The best order of 9 unequal line charges in a linear harmonic trap

9 classical particles move on the x axis: 3 of kind A (charge q = 2, trap energy x²), 4 of kind B (charge q = 3, trap energy 1.5x²), 1 of kind C (charge q = 6, trap energy 3x²) and 1 of kind D (charge q = 9, trap energy 4.5x²). A pair at distance r adds −qq′ ln r. Find the order in the ground state, and enclose its energy E₀.

Bounds, including the cost of other orders, are rounded outwards (lower ones down, upper ones up), and the closest rival's energy down and its slack up. Percentages come from the printed bounds.

Clusters first. Write each trap energy as kx²/2. The k total 33, so Lagrange's identity bounds the trap energy below by Σ_pairs kk′r²/66, and each pair can be minimized alone.
pair | number | energy | best r | minimum
AA | 3 | (2/33)r² − 4 ln r | 5.745 | −4.9930
AB | 12 | (1/11)r² − 6 ln r | 5.745 | −7.4895
AC | 3 | (2/11)r² − 12 ln r | 5.745 | −14.9790
AD | 3 | (3/11)r² − 18 ln r | 5.745 | −22.4686
BB | 6 | (3/22)r² − 9 ln r | 5.745 | −11.2343
BC | 4 | (3/11)r² − 18 ln r | 5.745 | −22.4686
BD | 4 | (9/22)r² − 27 ln r | 5.745 | −33.7029
CD | 1 | (9/11)r² − 54 ln r | 5.745 | −67.4057
So E₀ ≥ −576.70. The sum of a triple's three such pair energies has the minimum (certified as below) AAA −13.593 (×1), ABA −18.268 (×12), ACA −32.730 (×3), ADA −47.455 (×3), ABB −23.915 (×18), ACB −41.839 (×12), ADB −60.148 (×12), ADC −98.759 (×3), BBB −30.584 (×4), BCB −51.835 (×6), BDB −73.643 (×6), BDC −114.870 (×4). Each pair lies in 7 triples, and dividing the total by 7 gives E₀ ≥ −536.95. The 126 clusters of 4, divided by 21, give −507.20. The 126 clusters of 5, divided by 35, give −486.01.

In a fixed order each pair energy is convex in x′ − x, so it lies above its tangent at trial positions, a constant force qq′/r. The particles then decouple. With G the net force on one from the others, minimizing kx²/2 − Gx gives E ≥ E_trial − Σ (kx − G)²/(2k) for that whole order. Take AABBDCBBA at −6.63, −5.43, −4.21, −2.87, −0.71, 1.96, 3.76, 5.17, 6.6. For each later particle, a row gives the distance, the pair energy and the force on that particle.
A₁ | 1.2, −0.72929, 3.3333 | 2.42, −5.30261, 2.4793 | 3.76, −7.94651, 1.5957 | 5.92, −32.01006, 3.0405 | 8.59, −25.80718, 1.397 | 10.39, −14.04506, 0.5775 | 11.8, −14.8086, 0.5085 | 13.23, −10.32995, 0.3023
A₂ | 1.22, −1.19311, 4.918 | 2.56, −5.64004, 2.3438 | 4.72, −27.93256, 3.8136 | 7.39, −24.00153, 1.6238 | 9.19, −13.3087, 0.6529 | 10.6, −14.16512, 0.566 | 12.03, −9.94961, 0.3325
B₃ | 1.34, −2.63403, 6.7164 | 3.5, −33.8246, 7.7143 | 6.17, −32.75458, 2.9173 | 7.97, −18.68116, 1.1292 | 9.38, −20.14722, 0.9595 | 10.81, −14.28283, 0.555
B₄ | 2.16, −20.79292, 12.5 | 4.83, −28.34724, 3.7267 | 6.63, −17.02444, 1.3575 | 8.04, −18.75986, 1.1194 | 9.47, −13.48877, 0.6336
D₅ | 2.67, −53.03224, 20.2247 | 4.47, −40.42949, 6.0403 | 5.88, −47.83203, 4.5918 | 7.31, −35.80638, 2.4624
C₆ | 1.8, −10.58016, 10 | 3.21, −20.99288, 5.6075 | 4.64, −18.41657, 2.5862
B₇ | 1.41, −3.09231, 6.383 | 2.84, −6.26282, 2.1127
B₈ | 1.43, −2.14605, 4.1958
particle | G | kx | slack
A₁ | −13.2341 | −13.26 | 0.000168
A₂ | −10.9173 | −10.86 | 0.000821
B₃ | −12.5944 | −12.63 | 0.000211
B₄ | −8.6813 | −8.61 | 0.000847
D₅ | −6.2508 | −6.39 | 0.00108
C₆ | 11.6958 | 11.76 | 0.000343
B₇ | 11.2617 | 11.28 | 5.58×10⁻⁵
B₈ | 15.5399 | 15.51 | 0.000149
A₉ | 13.1805 | 13.2 | 9.51×10⁻⁵
The rows' pair energies sum to −110.97926 − 96.19067 − 122.32442 − 98.41323 − 177.10014 − 49.98961 − 9.35513 − 2.14605, and the trap adds 231.03630. The minimum for AABBDCBBA is therefore in [−435.4660, −435.4622].

trial for AABBDCBBA | lower | upper | gap/(Σ_pairs qq′)
equal spacing 1.7 from −7.1, matched to the equilibrium | −489 | −419 | 15%
equilibrium rounded to 0.1 | −435.57 | −435.42 | 0.032%
equilibrium rounded to 0.01 | −435.4660 | −435.4622 | 0.00082%
equilibrium rounded to 0.001 | −435.462883 | −435.462847 | 7.8×10⁻⁶%
Here Σ_pairs qq′ = 462. Measured from the final upper bound, the cluster bounds leave 31%, 22%, 16% and 11%.

The closest rival, AABCDBBBA, taken at −6.62, −5.42, −4.17, −2.34, 0.34, 2.48, 3.79, 5.19, 6.61, has the unbalanced forces 0.022, 0.043, −0.066, 0.025, −0.094, 0.039, 0.065, −0.053, −0.011, so it can't go below its energy less its slack, −435.4296 − 0.0034 = −435.433. Certifying all 1260 orders (up to reflection) at their equilibria, in interval arithmetic, took 2.7 s. The table has the lowest 14 and the highest two.
rank | order | spacings | E, at least
1 | AABBDCBBA | 1.19, 1.23, 1.34, 2.17, 2.66, 1.80, 1.41, 1.43 | −435.462855
2 | AABCDBBBA | 1.20, 1.24, 1.83, 2.68, 2.14, 1.31, 1.39, 1.42 | −435.4302
3 | ABABDCBBA | 1.42, 1.19, 1.14, 2.16, 2.66, 1.80, 1.41, 1.43 | −435.349
4 | ABBADCBBA | 1.42, 1.39, 1.14, 1.95, 2.66, 1.80, 1.41, 1.43 | −435.349
5 | ABACDBBBA | 1.42, 1.22, 1.62, 2.67, 2.14, 1.31, 1.39, 1.42 | −435.346
6 | AABBCDBBA | 1.19, 1.22, 1.31, 1.74, 2.65, 2.24, 1.44, 1.44 | −435.289
7 | AABBDBCBA | 1.19, 1.22, 1.33, 2.16, 2.13, 1.77, 1.94, 1.45 | −435.282
8 | AABCBDBBA | 1.20, 1.24, 1.81, 1.73, 2.13, 2.23, 1.44, 1.44 | −435.280
9 | ABBCADBBA | 1.42, 1.41, 1.78, 1.54, 1.93, 2.23, 1.44, 1.44 | −435.222
10 | AABBDCBAB | 1.19, 1.23, 1.34, 2.17, 2.66, 1.79, 1.20, 1.34 | −435.208
11 | ABBBDACBA | 1.42, 1.39, 1.31, 2.14, 1.94, 1.59, 1.94, 1.45 | −435.206
12 | ABACBDBBA | 1.42, 1.21, 1.60, 1.73, 2.13, 2.23, 1.44, 1.44 | −435.191
13 | AACBDBBBA | 1.23, 1.76, 1.80, 2.14, 2.14, 1.31, 1.39, 1.42 | −435.190
14 | AABCDBBAB | 1.20, 1.24, 1.83, 2.68, 2.14, 1.31, 1.18, 1.33 | −435.170
1259 | CBBBAAABD | 1.91, 1.25, 1.17, 0.97, 0.80, 0.82, 1.03, 2.25 | −426.82
1260 | CBBAAABBD | 1.91, 1.24, 0.99, 0.80, 0.80, 0.98, 1.22, 2.26 | −426.79
The first equilibrium's energy is at most −435.462854. So −435.462855 ≤ E₀ ≤ −435.462854, and the ground state is AABBDCBBA. Any inequivalent order costs at least 0.032 more, about 0.0069% of Σ_pairs qq′.